Building the Kantorovich potential of three electrons on 6 sites of a triangular lattice

A finite lattice model has three electrons, at most two per site. Along two unit vectors at 60°, the sites are A (3,0), B (1,1), C (2,1), D (0,2), E (1,2), F (2,2):

      A
   B C
  D E F

The gate-screened pair energy 120(1/r − 1/√(r² + 16)) is rounded to w = 91, 42, 33, 20 at squared distances r² = 1, 3, 4, 7. A pair on one site has w = 180. The mean occupations are ρ = A 0.15, B 0.7, C 0.3, D 1.2, E 0.45, F 0.2. A plan is a mixture of configurations (lists of occupied sites) with these means, and V is the least mean repulsion of any plan. No quantum state with these occupations has less.

The pair energies are
    A   B   C   D   E   F
A 180  42  91  20  33  42
B     180  91  91  91  42
C         180  42  91  91
D             180  91  33
E                 180  91
F                     180

Given any potential u on the sites, call a configuration's repulsion minus its sum of u its net energy. If c is the lowest of the 50 net energies, averaging gives V ≥ c + Σ u_i ρ_i. Start from the Fermi–Amaldi potential, 2/3 of Σ_j w_ij ρ_j, rounded: u = A 87, B 212, C 161, D 229, E 203, F 120. The lowest is BDF, with c = 166 − 212 − 229 − 120 = −395, so V ≥ −395 + 599.9 = 204.9.

If every lowest configuration has at most k electrons in a set S, but ρ(S) > k, raising u on S by δ gains δ(ρ(S) − k), until a fuller configuration ties. Each step scans many sets for an S with a large gain. It lists the configurations that are lowest, then one that ties with them soonest and its present net energy.
1. S = ABCDE has ρ = 2.8 but gets 2 from BDF. BCD has 3 there, at 224 − 212 − 161 − 229 = −378, so δ = 17. Now u = (104, 229, 178, 246, 220, 120), c = −429, V ≥ 218.5.
2. S = D has ρ = 1.2 but gets 1 from BCD, BDF. CDD has 2 there, at 264 − 178 − 246 − 246 = −406, so δ = 23. Now u = (104, 229, 178, 269, 220, 120), c = −452, V ≥ 223.1.
3. S = BDE has ρ = 2.35 but gets 2 from BCD, BDF, CDD. BDE has 3 there, at 273 − 229 − 269 − 220 = −445, so δ = 7. Now u = (104, 236, 178, 276, 227, 120), c = −466, V ≥ 225.55.
4. S = A has ρ = 0.15 but gets none from BCD, BDE, BDF, CDD. ABD has 1 there, at 153 − 104 − 236 − 276 = −463, so δ = 3. Now u = (107, 236, 178, 276, 227, 120), c = −466, V ≥ 226.

The lowest configurations can now be mixed into ρ, and such a plan attains the bound:
probability | configuration | repulsion | sum of u
0.35 | BDE | 91 + 91 + 91 = 273 | 739
0.2 | BDF | 91 + 42 + 33 = 166 | 632
0.2 | CDD | 42 + 42 + 180 = 264 | 730
0.1 | ADE | 20 + 33 + 91 = 144 | 610
0.1 | BCD | 91 + 91 + 42 = 224 | 690
0.05 | ABD | 42 + 20 + 91 = 153 | 619
Hence V = 0.35·273 + 0.2·166 + 0.2·264 + 0.1·144 + 0.1·224 + 0.05·153 = 226, which is 223.45 below the mean field, ½Σ_ij w_ij ρ_i ρ_j ≈ 449.45. Relative to that 223.45, the gap was 9.4% initially, 3.4% after step 1, 1.3% after step 2 and 0.20% after step 3.